Local energies of the spin-1 Ising two-leg ladder with single-ion anisotropy and a field along x

Each cell n ∈ ℤ has spins aₙ and bₙ of length 1 (ħ = 1), and

H = Σₙ [−aᶻₙaᶻₙ₊₁ − bᶻₙbᶻₙ₊₁ − 0.75 aᶻₙbᶻₙ + 2 [(aᶻₙ)² + (bᶻₙ)²] − aˣₙ − bˣₙ].

Bound the ground-state energy per cell, e, by Barta's inequality with Jastrow functions.

Bounds are rounded outwards (lower ones down, upper ones and ⟨H⟩ up), but values after ≈ are rounded to the nearest. Gaps come from the printed bounds.

No off-diagonal element in the z basis is positive. The ground state is then nonnegative, so for any ψ > 0, e is an average of the local energy Hψ/ψ per cell over configurations, and at least its minimum. For spins of length s and z component m, put ψ = φ Π √binomial(2s, s + m). A step from m to m ± 1 then contributes s ∓ m in place of a square root. A pattern lists the sites in the order a₁, b₁, a₂, … and repeats. In patterns, +, 0 and − are m = 1, 0 and −1.

For φ = 1 the local energy is −0.75 on ++, −1 on +0, 0.75 on +− and −2 on 00, and a search of all patterns finds nothing lower than −2.

For φ = Πₙ u^((aᶻₙ)² + (bᶻₙ)²), lowering aᶻₙ multiplies φ by u^(−2aᶻₙ + 1); lowering bᶻₙ, by u^(−2bᶻₙ + 1) (with the values before the move).

pattern | local energy | at u = 3/4
++ | 1.25 − 2u⁻¹ | −1.4167
+0 | 1 − u⁻¹ − u | −1.0833
+− | 2.75 − 2u⁻¹ | 0.0833
00 | −2u | −1.5000

Each piece of the local energy depends on at most three consecutive spins, so a configuration is a path through overlapping words, and the lowest is a cycle. The table shows a few, including the lowest from a search of them all, the pattern 00, so e ≥ −1.5.

For φ = Πₙ u^((aᶻₙ)² + (bᶻₙ)²) v^(aᶻₙbᶻₙ + bᶻₙaᶻₙ₊₁), lowering aᶻₙ multiplies φ by u^(−2aᶻₙ + 1) v^(−bᶻₙ₋₁ − bᶻₙ); lowering bᶻₙ, by u^(−2bᶻₙ + 1) v^(−aᶻₙ − aᶻₙ₊₁).

pattern | local energy | at u = 7/11, v = 9/8
++ | 1.25 − 2u⁻¹v⁻² | −1.2332
+0 | 1 − u⁻¹ − 0.5(uv⁻² + uv²) | −1.2255
+− | 2.75 − 2u⁻¹v² | −1.2277
00 | −2u | −1.2727

With words of three spins, the search finds no cycle below the pattern 00, so e ≥ −14/11 ≈ −1.2727.

For φ = Πₙ u^((aᶻₙ)² + (bᶻₙ)²) v^(aᶻₙbᶻₙ) w^(aᶻₙaᶻₙ₊₁ + bᶻₙbᶻₙ₊₁) t^(bᶻₙaᶻₙ₊₁), lowering aᶻₙ multiplies φ by u^(−2aᶻₙ + 1) v^(−bᶻₙ) w^(−aᶻₙ₋₁ − aᶻₙ₊₁) t^(−bᶻₙ₋₁); lowering bᶻₙ, by u^(−2bᶻₙ + 1) v^(−aᶻₙ) w^(−bᶻₙ₋₁ − bᶻₙ₊₁) t^(−aᶻₙ₊₁).

pattern | local energy | at u = 6/13, v = 6/5, w = 5/4, t = 13/12
++ | 1.25 − 2u⁻¹v⁻¹w⁻²t⁻¹ | −0.8833
+0 | 1 − u⁻¹w⁻² − 0.5(uv⁻¹t⁻¹ + uvt) | −0.8642
+− | 2.75 − 2u⁻¹vw⁻²t | −0.8553
00 | −2u | −0.9231
+++− | 4 − 0.5(u⁻¹v⁻¹w⁻²t + u⁻¹v⁻¹w²t⁻¹ + u⁻¹vw⁻²t⁻¹ + u⁻¹vw²t) | −0.8965
++−++− | 59/12 − (2/3)(u⁻¹v⁻¹t + u⁻¹vt⁻¹ + u⁻¹vw²t) | −0.9214

With words of five spins, the search finds no cycle below the pattern 00, so e ≥ −12/13 ≈ −0.9231.

A matrix-product state of bond dimension 16 gives e ≤ −0.841. Each row below optimizes one factor for every product of z components of its type and of even degree. Distances count places in the order above. The factors printed above were simplified, so a row of the same type can do better. A gap is the distance to −0.841 as a fraction of that bound's depth below the infinite-temperature energy of 8/3.

products | factors | e ≥ | gap | some lowest patterns | ⟨H⟩ in ψ | time
one site | 2 | −1.471 | 18% | ++, 00 | −0.505 | 0.01 s
pairs, distance ≤ 1 | 4 | −1.261 | 12% | ++, +−, 00 | −0.670 | 0.01 s
pairs, distance ≤ 2 | 6 | −0.919 | 2.2% | ++, +−, 00 | −0.8351 | 0.02 s
pairs, distance ≤ 3 | 8 | −0.917 | 2.2% | ++, +−, 00 | −0.8357 | 0.1 s
pairs, distance ≤ 4 | 10 | −0.897 | 1.6% | ++, 00, −− | not computed | 0.6 s
degree ≤ 4, distance ≤ 1 | 6 | −1.25001 | 12% | ++, +0, +− | −0.674 | 0.01 s
degree ≤ 4, distance ≤ 2 | 16 | −0.856 | 0.43% | ++, +0, 0+ | −0.84052 | 0.07 s

So local energies and that state give −0.856 ≤ e ≤ −0.841. The lower bound comes from the optimized factors of the row “degree ≤ 4, distance ≤ 2”, by a separate certificate that is not printed. For comparison, locally translation-invariant density matrices on four spins give e ≥ −0.854 (0.05 s). Altogether, with those density matrices, −0.854 ≤ e ≤ −0.841.